Onsager's lower bound for Ir⁴⁰⁺

Ir⁴⁰⁺ (rubidium-like iridium) has 37 electrons and a fixed nucleus, with H = Σᵢ(−½∇ᵢ² − 77/rᵢ) + W (continuum, nonrelativistic, atomic units), where W sums 1/rᵢⱼ over 666 pairs. Bound its lowest energy E by replacing W with a one-electron potential.

Bounds are rounded outwards (lower ones down, upper ones up). Gaps and percentages come from the printed numbers.

The Hartree–Fock determinant [Kr] 4d ²D gives E ≤ −15808. Its repulsion, 3281, is a spherical Hartree energy of 3535 less X = 254 for exchange and self-interaction. Dropping W leaves hydrogenic shells with 2, 8, 18 and 9 electrons, so E ≥ −77²(2/2 + 8/8 + 18/18 + 9/32) ≥ −19455.

Smear each electron into a unit cloud ∝ exp(−|x − xᵢ|²/s²). By Newton's theorem two clouds repel by at most 1/rᵢⱼ, and the 37 clouds minus any screening charge σ have positive Coulomb energy, a square that we drop. If σ is a sum of Gaussians with charges q and radii a,

W ≥ Σᵢu(rᵢ) − D,  u(r) = Σq erf(r/√(a² + s²))/r − 1/(√(2π)s),  D = ΣΣqq′/√(π(a² + a′²)).

The electrons are now independent, so E is at least the sum of the 37 lowest levels of −½∇² − 77/r + u, less D. One Gaussian, with q = 32, a = 0.13 and s = 0.044, makes u = 32 erf(r/√0.018836)/r − 1/(0.044√(2π)) and D = 32²/(0.13√(2π)) ≤ 3142.44. Sturm counts bound the levels from below, per electron: 1s² −2712.79, 2s² −515.85, 2p⁶ −508.31, 3s² −174.27, 3p⁶ −166.94, 3d¹⁰ −149.80, 4s² −91.77, 4p⁶ −88.62, 4d −82.08, so E ≥ −13152.66 − 3142.44 ≥ −16296.

Mean radii run from 0.020 to 0.41, so let each electron take, at each r, the allowed s that makes u largest. Each row refits the parameters (the first four rows start from the later ones), and its gap is measured from −15808.

Gaussians in σ | total charge | allowed widths | E ≥ | gap | gap/X | seconds
1 | 32 | 0.044 | −16296 | 488 | 1.92 | 0.6
4 | 36.91 | 0.039 | −16210 | 402 | 1.58 | 0.5
4 | 37.1 | 0.024, 0.066 | −16106 | 298 | 1.17 | 0.6
4 | 37.02 | 0.022, 0.048, 0.11 | −16079 | 271 | 1.07 | 0.8
1 | 31 | all | −16196 | 388 | 1.53 | 0.4
2 | 35 | all | −16063 | 255 | 1.00 | 0.5
3 | 36.7 | all | −16049 | 241 | 0.949 | 1
4 | 37 | all | −16047 | 239 | 0.941 | 2

Of the first row's gap, more Gaussians alone remove 18%, free widths alone 20%, and both 51%.

With the single width 0.039, (q, a) = (0.91, 0.039), (6, 0.059), (17, 0.14), (13, 0.32) gives D ≤ 3276.76 and, per electron, the lower bounds 1s² −2687.95, 2s² −509.12, 2p⁶ −497.85, 3s² −171.36, 3p⁶ −164.34, 3d¹⁰ −148.90, 4s² −84.74, 4p⁶ −81.56, 4d −75.19, so E ≥ −12933.03 − 3276.76 ≥ −16210.

The last row's (q, a) = (1.7, 0.019), (5.7, 0.053), (16.9, 0.14), (12.7, 0.34) gives D ≤ 3425.71 (the unrounded sum of self-energies near 60.7, 245, 814, 189 and cross terms near 194, 229, 71.5, 726, 237, 659). At a few radii, with one term for each Gaussian and the smeared electron's self-energy last, adding the terms as rounded:

r | best s | u(r) | screened charge 77 − ru
0.01 | 0.013 | 78 + 117 + 135 + 42 − 31 = 341 | 73.6
0.02 | 0.015 | 64 + 112 + 135 + 42 − 27 = 326 | 70.5
0.05 | 0.025 | 33.2 + 88.1 + 128.8 + 41.7 − 16.0 = 275.8 | 63.2
0.1 | 0.039 | 17.0 + 55.2 + 113.1 + 40.7 − 10.2 = 215.8 | 55.4
0.2 | 0.068 | 8.5 + 28.5 + 78.7 + 37.2 − 5.9 = 147.0 | 47.6
0.5 | 0.19 | 3.40 + 11.40 + 33.71 + 23.64 − 2.10 = 70.05 | 42.0
1 | 0.43 | 1.70 + 5.69 + 16.87 + 12.57 − 0.93 = 35.90 | 41.1

Its lowest levels, beside those of the bare nucleus:

subshell | electrons | −77²/2n² | level ≥ | running sum
1s | 2 | −2965 | −2638.53 | −5277.06
2s | 2 | −741 | −499.62 | −6276.30
2p | 6 | −741 | −484.13 | −9181.08
3s | 2 | −329 | −167.54 | −9516.16
3p | 6 | −329 | −160.25 | −10477.66
3d | 10 | −329 | −146.54 | −11943.06
4s | 2 | −185 | −78.50 | −12100.06
4p | 6 | −185 | −75.25 | −12551.56
4d | 1 | −185 | −69.38 | −12620.94

So E ≥ −12620.94 − 3425.71 ≥ −16047, and the gap of 239 is 1.5% of the upper bound's size and 7.3% of the repulsion. Deleting each Gaussian in turn, without refitting, costs 55, 269, 881 and 192.

Evaluating each step in the determinant splits the gap (uncertified):

source | first row | last row
smearing | 230.8 | 104.9
square: clouds about their spherical mean | 170.8 | 131.1
square: that mean minus σ | 76.8 | 0.4
the rest: orbital relaxation, mesh and rounding | 9.6 | 2.6

The hole energy, u minus the potential of σ, stands in for exchange. Per electron:

orbital | ⟨r⟩ | s there | exchange | hole energy | ratio
1s | 0.020 | 0.015 | −27.0 | −41.2 | 1.5
2s | 0.083 | 0.034 | −11.0 | −19.2 | 1.7
2p | 0.070 | 0.031 | −10.9 | −21.4 | 2.0
3s | 0.21 | 0.071 | −5.37 | −9.71 | 1.8
3p | 0.20 | 0.068 | −5.23 | −10.3 | 2.0
3d | 0.17 | 0.059 | −4.99 | −10.9 | 2.2
4s | 0.41 | 0.15 | −2.42 | −4.88 | 2.0
4p | 0.41 | 0.15 | −2.15 | −4.99 | 2.3
4d | 0.40 | 0.14 | −2.14 | −5.08 | 2.4

Summed over the determinant's electrons, hole energies overshoot exchange by 28, 79, 98 and 25 in shells n = 1, 2, 3 and 4. The gap is 3.5 times the 4d orbital's binding energy, 67.7, far too coarse for ionization energies.